Bounds on the lowest ²Σ⁺ and ⁴Σ⁺ levels of Li₃⁶⁺ (line with spacings R and 3R/2, R = 0.8 bohr)

Three electrons move in the continuum around fixed nuclei: Li(1), Li(2) and Li(3) lie on a line in that order, with spacings R and 3R/2, where R = 0.8. In atomic units Ĥ = h₁ + h₂ + h₃ + 1/r₁₂ + 1/r₁₃ + 1/r₂₃, with h = −∇²/2 − 3/r_Li(1) − 3/r_Li(2) − 3/r_Li(3). Energies omit the nuclear repulsion, 9/0.8 + 9/1.2 + 9/2 = 23.25. The point group is C∞v, of whose rotations about the z axis only multiples of 45° are used to sort the states. In each of the sectors ²Σ⁺ (totally symmetric) and ⁴Σ⁺, the levels are E₀ ≤ E₁ ≤ …, with each multiplet counted once. Enclose E₀.

Bounds are rounded outwards (lower ones and ρ down, upper ones up). Percentage gaps come from the printed numbers.

The simplest bound unites the centres. With the hydrogen-like g_A = −∇²/2 − 9/r_A, h = (1/3)g_Li(1) + (1/3)g_Li(2) + (1/3)g_Li(3), so dropping the repulsion and filling each g's shells gives at least −91.125 for doublets (1s² 2s) and −60.75 for quartets (1s 2s 2p). The states of h below −1.85 are counted by the eigenvalues above 1 of its Birman–Schwinger kernel. Expanding that in 1950 Sturmians, with a bound on the rest, shows that eigenvalue number 32 is at most 0.98, so there are only 31: 11×σ + 6×π + 3×δ + φ. Gaussian orbitals |i⟩ approximate those, and 3×π + 5×σ + δ more allow for correlation. Bounds on their residuals prove h ≥ Σ eᵢ|i⟩⟨i| − 1.85(1 − P), where P projects on all 44. These are the main ones used below, with their radius about the centre of charge, their mean inverse distance from each kind of centre (which shows where they sit) and their e:

orbital | √⟨r²⟩ | ⟨1/r_Li(1)⟩ | ⟨1/r_Li(2)⟩ | ⟨1/r_Li(3)⟩ | e
1σ | 0.687 | 1.91 | 2.67 | 0.75 | −11.178
2σ | 1.04 | 1.40 | 1.17 | 2.04 | −8.818
3σ | 1.06 | 1.72 | 1.69 | 1.69 | −7.739
1π | 1.10 | 0.97 | 1.18 | 0.71 | −5.590
4σ | 1.4 | 0.81 | 1.03 | 0.76 | −4.588
5σ | 1.8 | 0.72 | 0.80 | 0.86 | −3.833
1δ | 1.7 | 0.62 | 0.71 | 0.57 | −3.388
1φ | 2.5 | 0.44 | 0.47 | 0.42 | −2.204

Without repulsion a configuration has its bare energy, the sum of its e. Bazley's projection restores part of the repulsion: by Cauchy–Schwarz, 1/r₁₂ is at least the operator that is (Q r₁₂ Q)⁻¹ on a set Q of orbital pairs and 0 elsewhere. One use of it is to split Ĥ into pairs, as half the sum of hᵢ + hⱼ + 2/rᵢⱼ. Each term is then above −18.439 (³Σ⁺) as a triplet and −19.371 (¹Σ⁺) as a singlet. That gives (3/4)(−18.439 − 19.371) ≥ −28.358 for doublets, which have on average 3/2 pairs of each kind, and (3/2)(−18.439) ≥ −27.659 for quartets, whose three pairs are all triplets. With the three projected repulsions kept together, a state with an electron outside P is only known to lie above the other two electrons' bound plus that electron's −1.85. That is a ceiling on the bounds, at −20.772 − 1.85 = −22.622 for doublets and −19.186 − 1.85 = −21.036 for quartets. With all pairs in Q, the sectors with the lowest bounds are:

sector | lowest configuration | bare | configurations | E₀ ≥
²Σ⁺ | (1σ)² 2σ | −11.178 − 11.178 − 8.818 = −31.174 | 3328 | −27.911
²Π | (1σ)² 1π | −11.178 − 11.178 − 5.590 = −27.946 | 4741 | −24.545
²Δ | (1σ)² 1δ | −11.178 − 11.178 − 3.388 = −25.744 | 3508 | −22.954
²Φ | (1σ)² 1φ | −11.178 − 11.178 − 2.204 = −24.560 | 2349 | ceiling
⁴Σ⁺ | 1σ 2σ 3σ | −11.178 − 8.818 − 7.739 = −27.735 | 1412 | −25.288
⁴Π | 1σ 2σ 1π | −11.178 − 8.818 − 5.590 = −25.586 | 2245 | −23.145
⁴Δ | 1σ 2σ 1δ | −11.178 − 8.818 − 3.388 = −23.384 | 1628 | −21.417
⁴Σ⁻ | 1σ (1π)² | −11.178 − 5.590 − 5.590 = −22.358 | 1076 | ceiling
⁴Φ | 1σ 2σ 1φ | −11.178 − 8.818 − 2.204 = −22.200 | 1085 | ceiling

The next bare energies in ²Σ⁺ are (1σ)² 3σ at −30.095, 1σ (2σ)² at −28.814 and 1σ 2σ 3σ at −27.735. The next bare energies in ⁴Σ⁺ are 1σ 2σ 4σ at −24.584, 1σ 2σ 5σ at −23.829 and 1σ 3σ 4σ at −23.505. With Q limited to pairs of the lowest orbitals (48 s in all), the ceiling and the first two levels' bounds are:

orbitals | ²Σ⁺ ceiling | E₀ ≥ | E₁ ≥ | ⁴Σ⁺ ceiling | E₀ ≥ | E₁ ≥
2 | −22.838 | −28.728 | −28.223 | −21.110 | −27.000 | −23.849
3 | −22.782 | −28.147 | −26.724 | −21.072 | −25.474 | −23.811
5 | −22.771 | −28.136 | −26.713 | −21.072 | −25.474 | −23.811
8 | −22.739 | −28.096 | −26.673 | −21.067 | −25.456 | −23.051
12 | −22.730 | −28.061 | −26.621 | −21.055 | −25.398 | −22.502
18 | −22.717 | −28.046 | −26.590 | −21.053 | −25.383 | −22.477
31 | −22.710 | −28.031 | −26.567 | −21.050 | −25.366 | −22.468
37 | −22.673 | −27.981 | −26.514 | −21.046 | −25.344 | −22.438
44 | −22.622 | −27.911 | −26.384 | −21.036 | −25.288 | −22.413

For a normalized ψ of K symmetrized correlated Gaussians, λ = ⟨Ĥ⟩ is an upper bound and r = (Ĥ − λ)ψ is the residual. If λ < ρ ≤ E₁, then (Ĥ − E₀)(Ĥ − ρ) ≥ 0, which gives Temple's E₀ ≥ λ − ‖r‖²/(ρ − λ). Even with half its kinetic energy, h is certified to stay above −16.7. So with T the electrons' kinetic energy and any s > 0, Ĥ + c ≥ (T + s)/2 for c = 50.1 + s/2. Dividing the product by Ĥ + c discounts the residual's short wavelengths, and gives the weighted bound E₀ ≥ λ − μ(ρ + c)/(ρ − λ) for a certified μ ≥ 2⟨r|(T + s)⁻¹|r⟩. Both norms are rounded up far enough to cover the rounding of λ.

²Σ⁺ has ρ = −26.384, s = 10 and c = 55.1:

K | λ | ‖r‖² | μ | Temple's bound | weighted bound | seconds
4 | −27.135 | 72.8 | 0.898 | −124.1 | −61.472 | 0.4
8 | −27.456 | 55.6 | 0.421 | −79.4 | −38.734 | 0.8
16 | −27.649 | 44.9 | 0.240 | −63.2 | −33.098 | 1.8
32 | −27.735 | 30.1 | 0.0931 | −50.1 | −29.714 | 4.6
64 | −27.774 | 19.0 | 0.0325 | −41.5 | −28.446 | 14
128 | −27.786 | 9.99 | 0.00877 | −34.92 | −27.966 | 47
256 | −27.7896 | 5.20 | 0.00188 | −31.49 | −27.8281 | 180

In the last row ρ − λ = 1.4056, so the weighted bound subtracts 0.00188·28.716/1.4056 ≤ 0.0385.

⁴Σ⁺ has ρ = −22.413, s = 10 and c = 55.1:

K | λ | ‖r‖² | μ | Temple's bound | weighted bound | seconds
4 | −24.757 | 79.3 | 0.766 | −58.6 | −35.439 | 0.4
8 | −25.013 | 52.2 | 0.329 | −45.1 | −29.150 | 0.8
16 | −25.159 | 35.6 | 0.134 | −38.2 | −26.755 | 1.8
32 | −25.220 | 26.5 | 0.0459 | −34.67 | −25.755 | 4.6
64 | −25.238 | 14.7 | 0.0128 | −30.45 | −25.387 | 13
128 | −25.2433 | 6.77 | 0.00285 | −27.64 | −25.2763 | 46
256 | −25.24443 | 3.79 | 0.000632 | −26.59 | −25.25173 | 170

In the last row ρ − λ = 2.83143, so the weighted bound subtracts 0.000632·32.687/2.83143 ≤ 0.00730.

Here are the lower bounds together. In brackets is each one's gap to the best upper bound, relative to the ionization energy (the ion's ground energy, from a separate trial function, less this level's upper bound: −20.674 + 27.789 = 7.115 for ²Σ⁺) and the mean electron repulsion (2.432 for ⁴Σ⁺).

method | ²Σ⁺ | ⁴Σ⁺
united centres | −91.125 (890%) | −60.75 (1460%)
bare | −31.174 (48%) | −27.735 (102%)
pairs | −28.358 (8.0%) | −27.659 (99%)
Bazley, 44 orbitals | −27.911 (1.7%) | −25.288 (1.8%)
Temple | −31.49 (52%) | −26.59 (55%)
weighted | −27.8281 (0.54%) | −25.25173 (0.30%)
E₀ ∈ | [−27.8281, −27.7896] | [−25.25173, −25.24443]

⁴Σ⁺ − ²Σ⁺ is in [2.53787, 2.58367], and the first row whose bound on ⁴Σ⁺ proves that order is "bare". Adding 23.25 for the centres puts ²Σ⁺ above −4.579, at least 8.921 above separated ground-state Li²⁺ + Li²⁺ + Li²⁺ (−9/2 − 9/2 − 9/2 = −13.5). Adding 23.25 for the centres puts ⁴Σ⁺ above −2.002, at least 11.498 above separated ground-state Li²⁺ + Li²⁺ + Li²⁺. The lowest doublet is ²Σ⁺, as the same methods give ²Π ≥ −24.545, ²Δ ≥ −22.954 and at least −22.622 in every other sector. The lowest quartet is ⁴Σ⁺, as the same methods give ⁴Π ≥ −23.145, ⁴Δ ≥ −21.417 and at least −21.036 in every other sector. The last trial functions have these means, which are not bounds (Σ runs over the electrons or their pairs, and equivalent centres are averaged):

state | kinetic energy | r₁₂ | Σ1/rᵢⱼ | Σ1/r_Li(1) | Σ1/r_Li(2) | Σ1/r_Li(3)
²Σ⁺ | 13.480 | 1.30 | 3.098 | 4.858 | 5.753 | 4.178
⁴Σ⁺ | 16.763 | 1.48 | 2.432 | 4.958 | 5.384 | 4.471